Raising a lower bound a few operators at a time: one C–H σ bond and one lone pair of [H₃C···H···NH₂]⁻ with H1 1.12 Å from C and 1.71 Å from N

The reacting complex [H₃C···H···NH₂]⁻, with H1 1.12 Å from C and 1.71 Å from N, in a straight line. We keep 4 electrons in 3 atom-centred combinations of RHF/def2-SVP orbitals, and freeze the other 16. They are 1 = s(H1), 2 = sp(C→H1), 3 = p(N).

Let a_p and b_p remove an up and a down electron from orbital p, and E_pq = a_p†a_q + b_p†b_q. Then H = Σ h_pq E_pq + ½ Σ (pq|rs) (E_pq E_rs − δ_qr E_ps) is defined by these rounded integrals, with h_pq = h_qp and (pq|rs) = (qp|rs) = (rs|pq). Any others are set to zero. That can drop small repulsion integrals, apart from their mean field, which we add to h. With that and the rounding, this H is only a model of the active space. Energies are in millihartree.
h11 = −1130, h22 = −1161, h33 = −1129, h12 = −416, h13 = −101, h23 = 20
(11|11) = 829, (11|22) = 491, (11|33) = 327, (22|22) = 742, (22|33) = 212, (33|33) = 636
(12|12) = 16, (13|13) = 6, (23|23) = 2
(11|12) = 32, (11|13) = −10, (22|12) = 5, (22|13) = −10, (22|23) = 3, (33|12) = −11, (33|13) = −14, (33|23) = 12
(12|23) = −2, (13|23) = −2

E₀ is the lowest energy of this finite-basis H for N↑ = 2 up and N↓ = 2 down electrons. Write u_p = a_p†a_p and d_p = b_p†b_p for the occupations. ⟨H⟩ is linear in the moments, the expectation values of normal-ordered products, which make up the reduced density matrices (RDMs). As H is real, we can take the state to be real, so that a product and its adjoint have the same moment. We also average every state over exchanging up and down, so that ⟨d1⟩ = ⟨u1⟩ and so on. Minimizing ⟨H⟩ over all values of the moments that meet a chosen set of necessary conditions is a semidefinite program, and gives a lower bound (the variational 2-RDM method, or bootstrap).

The N-representability conditions that we impose are:
- Sum rules: ⟨(N↑ − 2)X⟩ = ⟨(N↓ − 2)X⟩ = 0, where X is 1, a_p†a_q or b_p†b_q.
- Box bounds: a product of occupations has a moment between 0 and 1, and any other moment is within ±0.5.
- ⟨A†A⟩ ≥ 0 for each single operator A that is a product of one or two creators or annihilators.
- The square O†O has ⟨O†O⟩ ≥ 0 for every real combination O of the operators in a chosen basis, so that their moment matrix ⟨A†B⟩ is positive semidefinite. It has a block for each way of changing N↑ and N↓, up to exchanging them: a†a (with b†b and 1), a†b, aa, ba, a†a†, a†b†, a and a†. Complete blocks give the P (pair), Q (hole pair) and G (particle–hole) conditions. With only two holes, Q alone would already be exact.

This H is small enough to diagonalize, so we do that first. To make a trial state, we take the main kets of the exact lowest state, and optimize and round their amplitudes. This trial state, which we don't normalize, gives an upper bound. In its kets, pq creates the singlet pair a_p†b_q† + a_q†b_p†, and pp creates a_p†b_p†.
ψ = 500|22 33⟩ + 416|12 33⟩ + 243|11 33⟩ + 115|13 22⟩ − 86|11 23⟩ + 14|11 22⟩
Its energy is U ≈ −3127.504, and its correlation energy, counted from the determinant of its most occupied natural orbitals, is 11.1. The orbitals hold 0.75, 1.31 and 1.94 electrons. By the gap we mean U minus the lower bound, and by a gain or loss a rise or fall of the lower bound. We also solve with complete blocks beforehand, and use that bound and E₀ to judge our progress and decide when to stop.

We start with an empty basis. The bound is then −3620.

At each step we look for single operators or small groups that would rule out the current minimizer, and shortlist them, mainly by cheap estimates that use ψ. We try each candidate by solving again, and keep the one that raises the bound most per operator. Those that we show or work through are picked afterwards: the winner, and a sample that favours large gains and violations. Choices are made before rounding, and ties or very near ties are broken arbitrarily. Gains, losses and computed bounds follow from the rounded gaps, so a very small gain or loss shows as zero. Moments, matrix entries, weights and other diagnostics are each rounded from unrounded values, so they can disagree in the last digits, or show as zero when small. Numbers are computed in floating point unless they are called proved. Proved bounds are rounded outwards, and the windows between them come from the printed numbers, as do percentages. By the minimizer we mean the optimal moments, taken near their analytic centre if they aren't unique.

In tables, O combines the new operators, and perhaps some already in the basis, so that its square has a negative average at the minimizer.

Steps 1 to 3, showing only what we keep:
step | gap | add | O | ⟨O†O⟩ | in ψ | gain
1 | 492 | a1†a2, a3†a2 | a3†a2 + 0.4 a1†a2 | −0.24 | 0.021 | 143
2 | 349 | u1 | u1 + a3†a2 | −0.67 | 0.20 | 59
3 | 289.9 | a1†a3 | u1 − 0.7 a1†a2 − 0.5 a1†a3 | −0.20 | 0.060 | 67.4

The dual solution is a certificate: it writes ⟨H⟩ as the bound plus nonnegative terms, such as weighted squares. A term's slack is its value in ψ, so the slacks add up to the gap and show where the bound, or ψ, falls short. In a tight certificate, an operator's square can therefore have a large weight only if the operator nearly annihilates ψ. A certificate's split into squares isn't unique, so squares that we quote in different places can come from different splits.

Step 4. The gap is 222.5. We try 22 candidates, and show 11.
Terms with most slack, taking at most one from each block: the square of a2†b2† with weight 416 has 35; the square of u1 − 0.96 a1†a2 − 0.25 a1†a3 + … with weight 760 has 32; 32(0.5 + ⟨a1†b2†b1a2⟩) has 24.
(a) The minimizer has ⟨a1†b3†b2a3⟩ = 0.5 (−0.01 in ψ; coefficient −8 in ⟨H⟩, counting every term with this moment), ⟨u1⟩ = 0.49, ⟨u2⟩ = 0.54, ⟨u1u3⟩ = 0.46 and ⟨u2u3⟩ = 0.51. For O = a3†a2 − b3†b1,
⟨O†O⟩ = [⟨u2⟩ − ⟨u2u3⟩] + [⟨u1⟩ − ⟨u1u3⟩] − 2⟨a1†b3†b2a3⟩ = 0.03 + 0.03 − 1.00 = −0.94, against 0.088 in ψ.
Adding b3†b1 would constrain ⟨a1†b1†b3a3⟩ and ⟨a1†b3†b2a3⟩, whose box-bound terms have slack 6 + 4 = 10. It gains 8.5.
(b) The minimizer has ⟨d1a1†a2⟩ = −0.03 (0.16 in ψ; coefficient 128 in ⟨H⟩), ⟨u1d1⟩ = 0 (0.11 in ψ), ⟨u1d2⟩ = 0.49 and ⟨a1†a2⟩ = 0.48. For O = a1†b1† + 0.7 a1†b2†,
⟨O†O⟩ = [1 − 2⟨u1⟩ + ⟨u1d1⟩] + 0.49[1 − ⟨u1⟩ − ⟨u2⟩ + ⟨u1d2⟩] + 1.4[⟨d1a1†a2⟩ − ⟨a1†a2⟩] = 0.02 + 0.23 − 0.71 = −0.46, against 0.063 in ψ.
Adding a1†b1† and a1†b2† gains 36.7.
(c) The minimizer has ⟨d3a2†a3⟩ = −0.5 (−0.10 in ψ; coefficient 48 in ⟨H⟩) and ⟨u3⟩ = 0.97. For O = a3†a2 + 0.4 d3,
⟨O†O⟩ = [⟨u2⟩ − ⟨u2u3⟩] + 0.16⟨u3⟩ + 0.8⟨d3a2†a3⟩ = 0.03 + 0.16 − 0.40 = −0.21, against 0.11 in ψ.
Adding d3 would constrain ⟨d3a2†a3⟩, ⟨d3a1†a2⟩ and ⟨d3a1†a3⟩, whose box-bound terms have slack 14 + 10 + 6 = 30. It gains 20.8.
Gains from other candidates: u3, b2†b3 and b3†b2 → 36.8; b1†b2 → 14.3; d2 → 1.4; b3†b2 → 13.0; a1†b2 and a2†b2 → 31.7; b1a2 and b2a2 → 27.3; a1†b1† and a2†b1† → 36.7; a3†b2† and a3†b3† → 15.1.
We keep d3, which counts the down electrons in p(N).

Step 5. The gap is 201.7. We try 22 candidates, and show 9.
The off-diagonal moments that lower the minimizer's energy most, relative to ψ, are ⟨a1†a2⟩ = 0.482 (0.458 in ψ; coefficient −1664 in ⟨H⟩), ⟨d1a1†a2⟩ = −0.04 (0.16 in ψ; coefficient 128 in ⟨H⟩), ⟨a1†b2†b1a2⟩ = −0.5 (0.25 in ψ; coefficient 32 in ⟨H⟩) and ⟨a1†b1†b2a2⟩ = −0.5 (0.17 in ψ; coefficient 32 in ⟨H⟩).
The minimizer has ⟨a2†b3†b2a3⟩ = −0.5 (0.01 in ψ; coefficient 4 in ⟨H⟩), ⟨u2⟩ = 0.54 and ⟨u2u3⟩ = 0.50. For O = a3†a2 + b3†b2,
⟨O†O⟩ = 2[⟨u2⟩ − ⟨u2u3⟩] + 2⟨a2†b3†b2a3⟩ = 0.08 − 1.00 = −0.92, against 0.081 in ψ.
Adding b3†b2 would constrain ⟨a1†b2†b3a2⟩, ⟨a1†b2†b3a3⟩ and ⟨a2†b3†b2a3⟩, whose box-bound terms have slack 4 + 4 + 2 = 10. It gains 14.6.
Other candidates:
add | O | ⟨O†O⟩ | in ψ | gain
a2†a1, b2†b3, b3†b2 | a3†a2 + b3†b2 − 0.7 a2†a1 + 0.7 b2†b3 | −2.4 | 0.53 | 28.6
b1†b2 | a3†a2 − 0.6 b1†b2 | −0.38 | 0.32 | 20.8
b1†b3 | a3†a2 − 0.6 b1†b3 | −0.38 | 0.27 | 4.1
b2†b1 | a3†a2 − 0.7 b2†b1 | −0.44 | 0.25 | 25.1
b3†b1 | a3†a2 − b3†b1 | −0.93 | 0.088 | 9.2
a1†b2, a2†b2 | a1†b2 + 0.7 a2†b2 | −0.43 | 0.067 | 31.6
b1a2, b2a2 | b2a2 − 0.7 b1a2 | −0.38 | 0.10 | 26.6
a1†b1†, a2†b1† | a1†b1† + 0.7 a2†b1† | −0.49 | 0.063 | 37.1
We keep b2†b1, which moves an electron from s(H1) to sp(C→H1). The new certificate has b2†b1 in the square of b2†b1 − 0.98 d3 + 0.69 u1 + 0.25 a1†a2 + …, with weight 63, and its cross terms with b2†b1 supply all of the coefficient 32 of ⟨a1†b1†b2a2⟩ in ⟨H⟩.

Step 6. The gap is 176.6. We try 22 candidates, and show 10.
(a) The minimizer has ⟨a2†b3†b2a3⟩ = −0.5 (0.01 in ψ; coefficient 4 in ⟨H⟩), ⟨u2⟩ = 0.53 and ⟨u2u3⟩ = 0.50. For O = a3†a2 + b3†b2,
⟨O†O⟩ = 2[⟨u2⟩ − ⟨u2u3⟩] + 2⟨a2†b3†b2a3⟩ = 0.06 − 1.00 = −0.94, against 0.081 in ψ.
Adding b3†b2 gains 17.0.
(b) The minimizer has ⟨u1⟩ = 0.50 (0.37 in ψ), ⟨d1a1†a2⟩ = 0.01 (0.16 in ψ; coefficient 128 in ⟨H⟩), ⟨u1d1⟩ = 0 (0.11 in ψ), ⟨u1d2⟩ = 0.50 and ⟨a1†a2⟩ = 0.49. For O = a1†b1† + 0.6 a2†b1†,
⟨O†O⟩ = [1 − 2⟨u1⟩ + ⟨u1d1⟩] + 0.36[1 − ⟨u1⟩ − ⟨u2⟩ + ⟨u1d2⟩] + 1.2[⟨d1a1†a2⟩ − ⟨a1†a2⟩] = 0.00 + 0.17 − 0.58 = −0.41, against 0.090 in ψ.
Adding a1†b1† and a2†b1† gains 39.2.
(c) The minimizer has ⟨d2a2†a3⟩ = −0.5 (−0.07 in ψ; coefficient 12 in ⟨H⟩). For O = a3†a2 + 0.6 d2,
⟨O†O⟩ = [⟨u2⟩ − ⟨u2u3⟩] + 0.36⟨u2⟩ + 1.2⟨d2a2†a3⟩ = 0.03 + 0.19 − 0.60 = −0.38, against 0.18 in ψ.
Adding d2 gains 62.8.
Gains from other candidates: the constant → 0.9; a2†a1 → 30.3; a3†a1 → 1.5; b1†b2 → 57.6; b2†b3 → 7.0; b3†b1 → 10.9; a1†b1 and a1†b2 → 33.4.
We keep d2, which counts the down electrons in sp(C→H1). The operator d2 − 1.4 b2†b1 takes an electron from the antibonding combination of sp(C→H1) and s(H1), φ2 − 1.4φ1 (where φ_p is orbital p), which holds only 0.04 down electrons. So its square averages to only 0.048 in ψ, against 0.66 for d2 alone. The new certificate has d2 in the square of b2†b1 − 0.87 d2 + 0.67 u1 − 0.2 a1†a2 + …, with weight 316, and its cross terms with d2 supply −550 of the coefficient −1664 of ⟨a1†a2⟩ in ⟨H⟩.

Step 7. The gap is 113.8. We try 22 candidates, and show 8.
Terms with most slack: 32(0.5 + ⟨a1†b2†b1a2⟩) has 24; the square of a2†b2† with weight 220 has 19.
Off the diagonal, the energy is lowered most by ⟨a1†b2†b1a2⟩ = −0.5 (0.25 in ψ; coefficient 32 in ⟨H⟩), ⟨d2a1†a3⟩ = 0.5 (0.08 in ψ; coefficient −40 in ⟨H⟩) and ⟨a1†a3⟩ = 0.17 (0.14 in ψ; coefficient −404 in ⟨H⟩).
The minimizer has ⟨d1a1†a3⟩ = −0.5 (0.05 in ψ; coefficient −40 in ⟨H⟩), ⟨a1†b3†b1a3⟩ = −0.5 (0.02 in ψ; coefficient 12 in ⟨H⟩), ⟨u1⟩ = 0.41, ⟨u3⟩ = 0.95, ⟨u1d1⟩ = 0.00, ⟨u1d3⟩ = 0.41 and ⟨a1†a3⟩ = 0.17. For O = a1†b1† + a1†b3† + a3†b1†,
⟨O†O⟩ = [1 − 2⟨u1⟩ + ⟨u1d1⟩] + 2[1 − ⟨u1⟩ − ⟨u3⟩ + ⟨u1d3⟩] + 4[⟨d1a1†a3⟩ − ⟨a1†a3⟩] + 2⟨a1†b3†b1a3⟩ = 0.18 + 0.10 − 2.68 − 1.00 = −3.40, against 0.10 in ψ.
Adding a1†b1†, a1†b3† and a3†b1† would constrain ⟨d1a1†a3⟩ and ⟨a1†b3†b1a3⟩, whose box-bound terms have slack 13 + 6 = 19. They gain 23.7.
Other candidates:
add | O | ⟨O†O⟩ | in ψ | gain
1 | d2 − 0.9 a1†a3 + 0.8 d3 − 1.2 | −0.27 | 0.74 | 18.1
a2†a1 | b2†b1 + 0.9 a2†a1 − 0.7 d2 | −1.0 | 0.36 | 45.5
b1†b2 | a3†a2 − 0.6 b1†b2 | −0.34 | 0.32 | 43.1
b1†b3 | a3†a2 − 0.6 b1†b3 | −0.34 | 0.27 | 30.2
b3†b1 | a3†a2 − b3†b1 | −0.90 | 0.088 | 29.3
a1†b1, a2†b1 | a2†b1 + 0.5 a1†b1 | −0.13 | 0.003 | 30.6
a1†b1†, a3†b1† | a3†b1† + 0.9 a1†b1† | −1.0 | 0.16 | 17.5
We keep a2†a1, which moves an electron from s(H1) to sp(C→H1). The new certificate has a2†a1 in the square of u1 + 0.75 a2†a1 − 0.55 d2 + 0.06 b2†b1 + …, with weight 350, and its cross terms with a2†a1 supply all of the coefficient 32 of ⟨a1†b2†b1a2⟩ in ⟨H⟩.

Step 8. The gap is 68.3. We try 22 candidates, and show 11.
Terms with most slack: the square of u1 + 0.97 a2†a1 − 0.81 d2 + 0.27 a1†a3 + … with weight 124 has 21; 12(0.5 + ⟨a1†b3†b1a3⟩) has 6; 12(0.5 + ⟨a1†b1†b3a3⟩) has 6.
(a) The minimizer has ⟨a1†b3†b2a3⟩ = 0.5 (−0.01 in ψ; coefficient −8 in ⟨H⟩), ⟨u1⟩ = 0.40, ⟨u2⟩ = 0.66, ⟨u1u3⟩ = 0.34 and ⟨u2u3⟩ = 0.60. For O = a3†a2 − b3†b1,
⟨O†O⟩ = [⟨u2⟩ − ⟨u2u3⟩] + [⟨u1⟩ − ⟨u1u3⟩] − 2⟨a1†b3†b2a3⟩ = 0.06 + 0.06 − 1.00 = −0.88, against 0.088 in ψ.
Adding b3†b1 would constrain ⟨a1†b1†b3a3⟩ and ⟨a1†b3†b2a3⟩, whose box-bound terms have slack 6 + 4 = 10. It gains 23.2.
(b) The minimizer has ⟨d3a1†a3⟩ = 0 (0.13 in ψ; coefficient −56 in ⟨H⟩), ⟨a1†b1†b3a2⟩ = 0.243 (0.06 in ψ; coefficient 0 in ⟨H⟩), ⟨u1⟩ = 0.397, ⟨u3⟩ = 0.944, ⟨u1u2⟩ = 0.056, ⟨a1†a2⟩ = 0.454, ⟨a1†a3⟩ = 0.183 and ⟨u3a1†a2⟩ = 0.454. For O = d3 − 0.7 b2†b1 + 0.5 a1†a3 − 0.7,
⟨O†O⟩ = ⟨u3⟩ + 0.49[⟨u1⟩ − ⟨u1u2⟩] + 0.25[⟨u3⟩ − ⟨u1u3⟩] + 0.49 − 1.4⟨u3a1†a2⟩ + ⟨d3a1†a3⟩ − 1.4⟨u3⟩ − 0.7⟨a1†b1†b3a2⟩ + 0.98⟨a1†a2⟩ − 0.7⟨a1†a3⟩ = 1.752 (diagonal) − 1.810 (cross terms) = −0.058, against 0.23 in ψ.
Adding the constant gains 12.6.
(c) The minimizer has ⟨d2a1†a3⟩ = 0.41 (0.08 in ψ; coefficient −40 in ⟨H⟩), ⟨u1d2⟩ = 0.34 and ⟨u2d3⟩ = 0.66. For O = a3†b2 + 0.7 a1†b2,
⟨O†O⟩ = [⟨u2⟩ − ⟨u2d3⟩] + 0.49[⟨u2⟩ − ⟨u1d2⟩] − 1.4⟨d2a1†a3⟩ = 0.00 + 0.16 − 0.57 = −0.41, against 0.086 in ψ.
Adding a1†b2 and a3†b2 gains 22.1.
Gains from other candidates: u2 → 30.7; a2†a3 → 21.3; d1 → 12.6; b1†b3 → 25.6; b3†b2 → 10.0; a1†b1† and a3†b3† → 6.0; a1†b2† and a2†b2† → 14.4; a1†b3† and a3†b1† → 6.0.
We keep u2, which counts the up electrons in sp(C→H1). The operator u2 − 1.4 a2†a1 takes an electron from the antibonding combination of sp(C→H1) and s(H1), φ2 − 1.4φ1, which holds only 0.04 up electrons. So its square averages to only 0.048 in ψ, against 0.66 for u2 alone. The new certificate has u2 in the square of u1 + 0.84 a2†a1 − 0.62 a1†a2 − 0.49 u2 + …, with weight 628, and its cross terms with u2 supply −514 of the coefficient −1664 of ⟨a1†a2⟩ in ⟨H⟩.

Step 9. The gap is 37.6. We try 22 candidates, and show 11.
(a) The minimizer has ⟨a2†b3†b2a3⟩ = −0.5 (0.01 in ψ; coefficient 4 in ⟨H⟩), ⟨u2⟩ = 0.67 and ⟨u2u3⟩ = 0.63. For O = a3†a2 + b3†b2,
⟨O†O⟩ = 2[⟨u2⟩ − ⟨u2u3⟩] + 2⟨a2†b3†b2a3⟩ = 0.08 − 1.00 = −0.92, against 0.081 in ψ.
Adding b3†b2 would constrain ⟨a1†b2†b3a2⟩, ⟨a1†b2†b3a3⟩ and ⟨a2†b3†b2a3⟩, whose box-bound terms have slack 4.4 + 4.1 + 2.0 = 10.5. It gains 10.6.
(b) The minimizer has ⟨a1†b3†b1a3⟩ = −0.5 (0.02 in ψ; coefficient 12 in ⟨H⟩) and ⟨a1†b3†b2a3⟩ = 0.5 (−0.01 in ψ; coefficient −8 in ⟨H⟩). For A = a3†b3, B = a1†b1 and C = a1†b2,
⟨A†A⟩ = ⟨u3⟩ − ⟨u3d3⟩ = 0.04
⟨A†B⟩ = −⟨a1†b3†b1a3⟩ = 0.5, ⟨B†B⟩ = ⟨u1⟩ − ⟨u1d1⟩ = 0.30
⟨A†C⟩ = −⟨a1†b3†b2a3⟩ = −0.5, ⟨B†C⟩ = ⟨a1†a2⟩ − ⟨d1a1†a2⟩ = 0.25, ⟨C†C⟩ = ⟨u2⟩ − ⟨u1d2⟩ = 0.37
So O = A − 0.7B + 0.7C has ⟨O†O⟩ = −1.3, against 0.10 in ψ.
Adding a1†b1, a1†b2 and a3†b3 would constrain ⟨a1†b3†b1a3⟩ and ⟨a1†b3†b2a3⟩, whose box-bound terms have slack 6.2 + 4.1 = 10.3. They gain 9.1.
(c) The minimizer has ⟨a1†b3†b2a3⟩ = 0.5 (−0.01 in ψ; coefficient −8 in ⟨H⟩), ⟨u1⟩ = 0.37 and ⟨u1u3⟩ = 0.33. For O = a3†a2 − b3†b1,
⟨O†O⟩ = [⟨u2⟩ − ⟨u2u3⟩] + [⟨u1⟩ − ⟨u1u3⟩] − 2⟨a1†b3†b2a3⟩ = 0.04 + 0.04 − 1.00 = −0.92, against 0.088 in ψ.
Adding b3†b1 would constrain ⟨a1†b1†b3a3⟩ and ⟨a1†b3†b2a3⟩, whose box-bound terms have slack 6.1 + 4.1 = 10.2. It gains 15.3.
Gains from other candidates: a2†a3 → 8.8; a3†a1, b3†b1 and b3†b2 → 33.2; u3 → 5.6; b2†b3 → 9.5; a1†b1 and a3†b3 → 4.7; a1†b1† and a3†b3† → 6.0; a1†b3† and a3†b1† → 5.6; a2†b3† and a3†b2† → 2.0.
We keep b3†b1, which moves an electron from s(H1) to p(N). To see why b3†b1 and d2 go together, note that b3†b1|13 22⟩ = d2|22 33⟩. These kets have amplitudes 115 and 500 in ψ, so they cancel in b3†b1 − 0.23 d2. Its square averages to 0.0019 in ψ, against 0.030 for b3†b1 alone. The new certificate has b3†b1 in the square of b3†b1 − 0.15 d2 − 0.1 b2†b1 + 0.011 a1†a3 + …, with weight 570, and its cross terms with b3†b1 supply all of the coefficient 12 of ⟨a1†b1†b3a3⟩ in ⟨H⟩.

Step 10. The gap is 22.29. We try 22 candidates, and show 10.
Off the diagonal, the energy is lowered most by ⟨a1†b3†b1a3⟩ = −0.5 (0.02 in ψ; coefficient 12 in ⟨H⟩), ⟨a1†b2†b3a2⟩ = 0.5 (−0.05 in ψ; coefficient −8 in ⟨H⟩), ⟨a1†a3⟩ = 0.147 (0.136 in ψ; coefficient −404 in ⟨H⟩) and ⟨a1†b2†b3a3⟩ = 0.5 (−0.01 in ψ; coefficient −8 in ⟨H⟩).
add | O | ⟨O†O⟩ | in ψ | gain
a2†a3 | b3†b1 − 0.7 a2†a3 | −0.50 | 0.21 | 8.48
a2†a3, a3†a1, b2†b3 | a3†a1 + b3†b1 − 0.7 a2†a3 − 0.7 b2†b3 | −2.5 | 0.47 | 20.60
b1†b3 | a3†a2 − 0.6 b1†b3 | −0.34 | 0.27 | 11.74
b2†b3 | a3†a2 + 0.7 b2†b3 | −0.50 | 0.21 | 7.83
b3†b2 | a3†a2 + b3†b2 | −0.93 | 0.081 | 10.82
a1†b1, a2†b2, a3†b3 | a3†b3 − 0.7 a1†b1 − 0.7 a2†b2 | −1.3 | 0.09 | 7.15
a1†b1, a3†b3 | a3†b3 − 0.8 a1†b1 | −0.59 | 0.23 | 4.83
a2†b2, a2†b3, a3†b1 | a3†b1 + 0.6 a2†b2 + 0.6 a2†b3 | −1.0 | 0.27 | 7.28
a1†b2†, a3†b3† | a3†b3† − 0.8 a1†b2† | −0.64 | 0.17 | 3.99
a1†b3†, a3†b1† | a1†b3† + a3†b1† | −1.0 | 0.08 | 5.77
We keep b1†b3, which moves an electron from p(N) to s(H1).

Step 11. The gap is 10.55. We try 22 candidates, and show 8.
Terms with most slack: 8.0(0.5 − ⟨a1†b2†b3a2⟩) has 4.4; 4.0(0.5 + ⟨a2†b3†b2a3⟩) has 2.0.
(a) The minimizer has ⟨a1†b2†b3a2⟩ = 0.5 (−0.05 in ψ; coefficient −8 in ⟨H⟩), ⟨u1⟩ = 0.37, ⟨u2⟩ = 0.66, ⟨u1d3⟩ = 0.36 and ⟨u2d2⟩ = 0.39. For O = a3†b1 + 0.8 a2†b2,
⟨O†O⟩ = [⟨u1⟩ − ⟨u1d3⟩] + 0.64[⟨u2⟩ − ⟨u2d2⟩] − 1.6⟨a1†b2†b3a2⟩ = 0.01 + 0.17 − 0.80 = −0.62, against 0.26 in ψ.
Adding a2†b2 and a3†b1 would constrain ⟨a1†b2†b3a2⟩, whose box-bound term has slack 4.4. They gain 3.55.
(b) The minimizer has ⟨a2†b3†b2a3⟩ = −0.5 (0.01 in ψ; coefficient 4 in ⟨H⟩) and ⟨u2u3⟩ = 0.63. For O = a3†a2 + b3†b2,
⟨O†O⟩ = 2[⟨u2⟩ − ⟨u2u3⟩] + 2⟨a2†b3†b2a3⟩ = 0.06 − 1.00 = −0.94, against 0.081 in ψ.
Adding b3†b2 would constrain ⟨a1†b2†b3a2⟩ and ⟨a2†b3†b2a3⟩, whose box-bound terms have slack 4.4 + 2.0 = 6.4. It gains 6.67.
(c) The minimizer has ⟨u3⟩ = 0.97, ⟨u1d2⟩ = 0.28, ⟨u2d3⟩ = 0.64, ⟨a1†a3⟩ = 0.14 and ⟨d2a1†a3⟩ = 0.08. For O = a3†b2† + 0.7 a2†b3† − 0.5 a2†b1†,
⟨O†O⟩ = 1.49[1 − ⟨u2⟩ − ⟨u3⟩ + ⟨u2d3⟩] + 0.25[1 − ⟨u1⟩ − ⟨u2⟩ + ⟨u1d2⟩] + 1.4⟨a2†b3†b2a3⟩ − ⟨a1†b2†b3a2⟩ − 0.7[⟨d2a1†a3⟩ − ⟨a1†a3⟩] = 0.01 + 0.06 − 0.70 − 0.50 + 0.04 = −1.09, against 0.18 in ψ.
Adding a2†b1†, a2†b3† and a3†b2† would constrain ⟨a1†b2†b3a2⟩ and ⟨a2†b3†b2a3⟩, whose box-bound terms have slack 4.4 + 2.0 = 6.4. They gain 5.51.
Gains from other candidates: b1†b2 → 4.67; b2†b3 → 6.50; a1†b3, a2†b2 and a3†b1 → 3.55; a1†b2† and a2†b3† → 3.56; a2†b1† and a3†b2† → 3.56.
We keep b3†b2, which moves an electron from sp(C→H1) to p(N). Since b3†b2 puts an electron into the nearly full p(N), it nearly annihilates ψ, and its square averages to only 0.030 there. The new certificate has b3†b2 in the square of b3†b1 − 0.41 b3†b2 − 0.23 d3 + 0.1 u2 + …, with weight 789, and its cross terms with b3†b2 supply −647 of the coefficient −1664 of ⟨a1†a2⟩ in ⟨H⟩.

Step 12. The gap is 3.88. We try 22 candidates, and show 7.
Terms with most slack: 4.0(0.5 + ⟨a2†b2†b3a3⟩) has 2.0; the square of u1 + 0.88 a2†a1 − 0.86 a1†a2 − 0.8 u2 + … with weight 311 has 1.4.
(a) The minimizer has ⟨a2†b2†b3a3⟩ = −0.5 (0.00 in ψ; coefficient 4 in ⟨H⟩), ⟨u2⟩ = 0.66, ⟨u3⟩ = 0.97 and ⟨u2u3⟩ = 0.63. For O = a3†a2 + 0.7 b2†b3,
⟨O†O⟩ = [⟨u2⟩ − ⟨u2u3⟩] + 0.49[⟨u3⟩ − ⟨u2u3⟩] + 1.4⟨a2†b2†b3a3⟩ = 0.03 + 0.17 − 0.70 = −0.50, against 0.21 in ψ.
Adding b2†b3 would constrain ⟨a2†b2†b3a3⟩, whose box-bound term has slack 2.02. It gains 2.07.
(b) The minimizer has ⟨u1d2⟩ = 0.28, ⟨u2d2⟩ = 0.39, ⟨u3d3⟩ = 0.94, ⟨d2a1†a2⟩ = 0.31 and ⟨a1†b2†b3a3⟩ = −0.01. For O = b2a2 − 0.8 b1a2 + 0.5 b3a3,
⟨O†O⟩ = ⟨u2d2⟩ + 0.64⟨u1d2⟩ + 0.25⟨u3d3⟩ − 1.6⟨d2a1†a2⟩ + ⟨a2†b2†b3a3⟩ − 0.8⟨a1†b2†b3a3⟩ = 0.390 + 0.179 + 0.235 − 0.496 − 0.500 + 0.008 = −0.184, against 0.32 in ψ.
Adding b1a2, b2a2 and b3a3 would constrain ⟨a2†b2†b3a3⟩, whose box-bound term has slack 2.02. They gain 0.96.
(c) For O = b3†b2 + 0.7 a2†a3,
⟨O†O⟩ = [⟨u2⟩ − ⟨u2u3⟩] + 0.49[⟨u3⟩ − ⟨u2u3⟩] + 1.4⟨a2†b2†b3a3⟩ = 0.03 + 0.17 − 0.70 = −0.50, against 0.21 in ψ.
Adding a2†a3 would constrain ⟨a2†b2†b3a3⟩, whose box-bound term has slack 2.02. It gains 2.25.
Gains from other candidates: a1†b3, a2†b3 and a3†b2 → 1.95; a2†b3 and a3†b2 → 1.68; b2a1, b2a2 and b3a3 → 0.96; a2†b2† and a3†b3† → 2.00.
We keep a2†a3, which moves an electron from p(N) to sp(C→H1). The operator a2†a3 + 0.7 a1†a3 puts an electron into the bonding combination of sp(C→H1) and s(H1), φ2 + 0.7φ1, which already holds 0.99 up electrons. So its square averages to only 0.010 in ψ, against 0.34 for a2†a3 alone. The new certificate has a2†a3 in the square of u1 + 0.75 a2†a1 − 0.63 a1†a2 − 0.24 a1†a3 − 0.19 a2†a3 + …, with weight 552, and its cross terms with a2†a3 supply −158 of the coefficient −404 of ⟨a1†a3⟩ in ⟨H⟩.

If a square averages to −v at the minimizer, forcing it up to zero should raise the bound by about kv²/2, where k is its stiffness. A new operator often gains more than that, since it allows other squares too. One extra solve gives the stiffness of every square: 1/k = gᵀ(∇²Φ)⁻¹g, where g is the gradient of that average with respect to the independent moments, and Φ = −μ Σ log det is the interior-point solver's barrier, summed over the blocks and scalar inequalities, at the central path's point with μ = gap/200. These estimates can be a poor guide, so we leave them out at steps where box bounds account for much of the gap, and out of a step's table, or its set of worked examples, if that has an estimate far above the gap.

Step 13. The gap is 1.629. We try 22 candidates, and show 8.
(a) The minimizer has ⟨a1†b2†b1a2⟩ = 0.232 (0.248 in ψ; coefficient 32 in ⟨H⟩) and ⟨a1†b2†b3a2⟩ = −0.0529 (−0.0514 in ψ; coefficient −8 in ⟨H⟩). For A = a3†a2, B = b3†b2, C = b1†b2 and D = a1†a2,
⟨A†A⟩ = ⟨u2⟩ − ⟨u2u3⟩ = 0.0306
⟨A†B⟩ = ⟨a2†b3†b2a3⟩ = 0.01076, ⟨B†B⟩ = ⟨u2⟩ − ⟨u2u3⟩ = 0.0306
⟨A†C⟩ = ⟨a1†b2†b3a2⟩ = −0.0529, ⟨B†C⟩ = −⟨u2a1†a3⟩ = −0.1375, ⟨C†C⟩ = ⟨u2⟩ − ⟨u1u2⟩ = 0.627
⟨A†D⟩ = −⟨u2a1†a3⟩ = −0.1375, ⟨B†D⟩ = ⟨a1†b2†b3a2⟩ = −0.0529, ⟨C†D⟩ = ⟨a1†b2†b1a2⟩ = 0.232, ⟨D†D⟩ = ⟨u2⟩ − ⟨u1u2⟩ = 0.627
So O = A + B + 0.22C + 0.2D has ⟨O†O⟩ = −0.0014, against 0.00067 in ψ.
Adding b1†b2 would give the enlarged matrix the lowest eigenvalue −0.0059, whose eigenvector's square has stiffness 6500, which suggests a gain of 0.11. It gains 0.235.
(b) The minimizer has ⟨d2a1†a2⟩ = 0.305 (0.313 in ψ; coefficient 20 in ⟨H⟩) and ⟨a1†b1†b2a2⟩ = 0.159 (0.174 in ψ; coefficient 32 in ⟨H⟩). For A = a2†b2†, B = a1†b2† and C = a1†b1†,
⟨A†A⟩ = 1 − 2⟨u2⟩ + ⟨u2d2⟩ = 0.078
⟨A†B⟩ = −⟨a1†a2⟩ + ⟨d2a1†a2⟩ = −0.151, ⟨B†B⟩ = 1 − ⟨u1⟩ − ⟨u2⟩ + ⟨u1d2⟩ = 0.253
⟨A†C⟩ = ⟨a1†b1†b2a2⟩ = 0.159, ⟨B†C⟩ = −⟨a1†a2⟩ + ⟨d1a1†a2⟩ = −0.291, ⟨C†C⟩ = 1 − 2⟨u1⟩ + ⟨u1d1⟩ = 0.35
So O = A + 0.8B + 0.2C has ⟨O†O⟩ = −0.017, against 0.0001 in ψ.
Adding a1†b1†, a1†b2† and a2†b2† would give eigenvalue −0.010 and stiffness 20000, so we expect 1.0. They gain 1.237.
Gains from other candidates: a3†a1 → 0.135; b2†b3 → 0.028; a1†b1 and a2†b1 → 0.537; a1†b1, a2†b1 and a3†b3 → 0.595; b1a1, b1a2 and b1a3 → 0.499; a1†b2† and a2†b2† → 0.607.
We keep a1†b1†, a1†b2† and a2†b2†. The operator a1†b1† + 1.4 a1†b2† puts an electron into the bonding combination of s(H1) and sp(C→H1), φ1 + 1.4φ2, which already holds 0.99 down electrons. So its square averages to only 0.010 in ψ, against 0.36 for a1†b1† alone. The new certificate has a1†b1† in the square of a1†b2† + 0.98 a2†b2† + 0.36 a1†b1†, with weight 110, and its cross terms with a1†b1† supply 79 of the coefficient 128 of ⟨d1a1†a2⟩ in ⟨H⟩.

Step 14. The gap is 0.392. We try 17 candidates, and show 10.
(a) The minimizer has ⟨a1†a3⟩ = 0.1380 (0.1362 in ψ; coefficient −404 in ⟨H⟩) and ⟨d1a2†a3⟩ = −0.0326 (−0.0317 in ψ; coefficient 0 in ⟨H⟩). For A = a1†b3†, B = a1†b1† and C = a1†b2†,
⟨A†A⟩ = 1 − ⟨u1⟩ − ⟨u3⟩ + ⟨u1d3⟩ = 0.0199
⟨A†B⟩ = −⟨a1†a3⟩ + ⟨d1a1†a3⟩ = −0.0844, ⟨B†B⟩ = 1 − 2⟨u1⟩ + ⟨u1d1⟩ = 0.3578
⟨A†C⟩ = −⟨a2†a3⟩ + ⟨d1a2†a3⟩ = 0.0689, ⟨B†C⟩ = −⟨a1†a2⟩ + ⟨d1a1†a2⟩ = −0.2980, ⟨C†C⟩ = 1 − ⟨u1⟩ − ⟨u2⟩ + ⟨u1d2⟩ = 0.2483
So O = A + 0.9B + 0.8C has ⟨O†O⟩ = −0.0022, against 0.00001 in ψ.
Adding a1†b3† would give eigenvalue −0.00095 and stiffness 1100000, so we expect 0.50, except that a gain can't exceed the gap. It gains 0.110.
(b) The minimizer has ⟨a2†b2†b3a3⟩ = 0.0037 (0.0049 in ψ; coefficient 4 in ⟨H⟩). For A = a3†b3†, B = a2†b2† and C = a1†b2†,
⟨A†A⟩ = 1 − 2⟨u3⟩ + ⟨u3d3⟩ = 0
⟨A†B⟩ = ⟨a2†b2†b3a3⟩ = 0.0037, ⟨B†B⟩ = 1 − 2⟨u2⟩ + ⟨u2d2⟩ = 0.0843
⟨A†C⟩ = ⟨a1†b2†b3a3⟩ = −0.0081, ⟨B†C⟩ = −⟨a1†a2⟩ + ⟨d2a1†a2⟩ = −0.1447, ⟨C†C⟩ = 1 − ⟨u1⟩ − ⟨u2⟩ + ⟨u1d2⟩ = 0.2483
So O = A + 0.7B + 0.46C has ⟨O†O⟩ = −0.0016, against 0.00008 in ψ.
Adding a3†b3† would give eigenvalue −0.0010 and stiffness 86000, so we expect 0.043. It gains 0.176.
Gains from other candidates: the constant → 0.030; a3†a1 → 0.164; u3 → 0.030; d1 → 0.030; a2†b1 and a3†b1 → 0.032; a1†b3† and a3†b1† → 0.131; a2†b1† → 0.030; a3†b2† → 0.098.
We keep a3†b3†, which puts a pair into p(N). Since a3†b3† puts an electron into the nearly full p(N), it nearly annihilates ψ, and its square averages to only 0.0003 there. The new certificate has a3†b3† in the square of a3†b3† + 0.12 a1†b2† + 0.09 a1†b1† + …, with weight 558.

With 17 operators added, the bound is −3127.720 and the gap is 0.216. We stop here, because little is left to gain in this way.

To judge what completing one block would gain, we can add up kv²/2 over the negative eigenvectors that it would have at the last minimizer:
block | lowest eigenvalue | Σ kv²/2 | gain
a†a | −0.0054 | 0.16 | 0.214
a†b | −0.0043 | 0.15 | 0.214
aa | 0.0002 | 0 | 0.000
ba | −0.0019 | 0.046 | 0.189
a†a† | 0 | 0 | 0.000
a†b† | −0.0053 | 0.28 | 0.214
Completing every block, which gives all of P, Q and G, would leave a gap of 0.002. Adding the T1 and T2 conditions as well, ⟨O†O + OO†⟩ ≥ 0 for every cubic O, would leave 0.002.

To see which of the first 13 choices still matter, we take each out of the final basis in turn:
operators | gain when added | loss if removed now
a1†a2, a3†a2 | 143 | 10.13
u1 | 59 | 11.32
a1†a3 | 67.4 | 6.49
d3 | 20.8 | 2.385
b2†b1 | 25.1 | 24.15
d2 | 62.8 | 8.99
a2†a1 | 45.5 | 30.3
u2 | 30.7 | 4.77
b3†b1 | 15.3 | 3.56
b1†b3 | 11.74 | 6.39
b3†b2 | 6.67 | 2.207
a2†a3 | 2.25 | 0.314
a1†b1†, a1†b2†, a2†b2† | 1.237 | 1.413

The sum-of-squares certificate for the conditions that we chose, rounded to rational numbers and verified in exact arithmetic, proves E₀ ≥ −3127.720. These are some of its main squares:
weight | operator | slack
916 | b3†b1 − 0.29 b3†b2 − 0.13 d3 − 0.12 b2†b1 + … | 0.019
664 | a2†a1 + 0.97 u1 − 0.51 a1†a2 − 0.46 u2 + … | 0.019
558 | a3†b3† + 0.12 a1†b2† + 0.09 a1†b1† + … | 0.005
182 | a3†a2 − 0.34 b2†b1 + 0.3 a1†a2 + 0.26 d2 + … | 0.030
125 | a1†b2† + 0.94 a2†b2† + 0.38 a1†b1† | 0.0003
58 | d3 − 0.94 u2 − 0.73 u1 + 0.51 b2†b1 + … | 0.143

With the trial state, we have proved −3127.720 ≤ E₀ ≤ −3127.503, a window of 0.217, or 2.0% of ψ's correlation energy. Our earlier diagonalization gave E₀ ≈ −3127.506, so the lower bound is off by 0.214 and the upper by 0.003.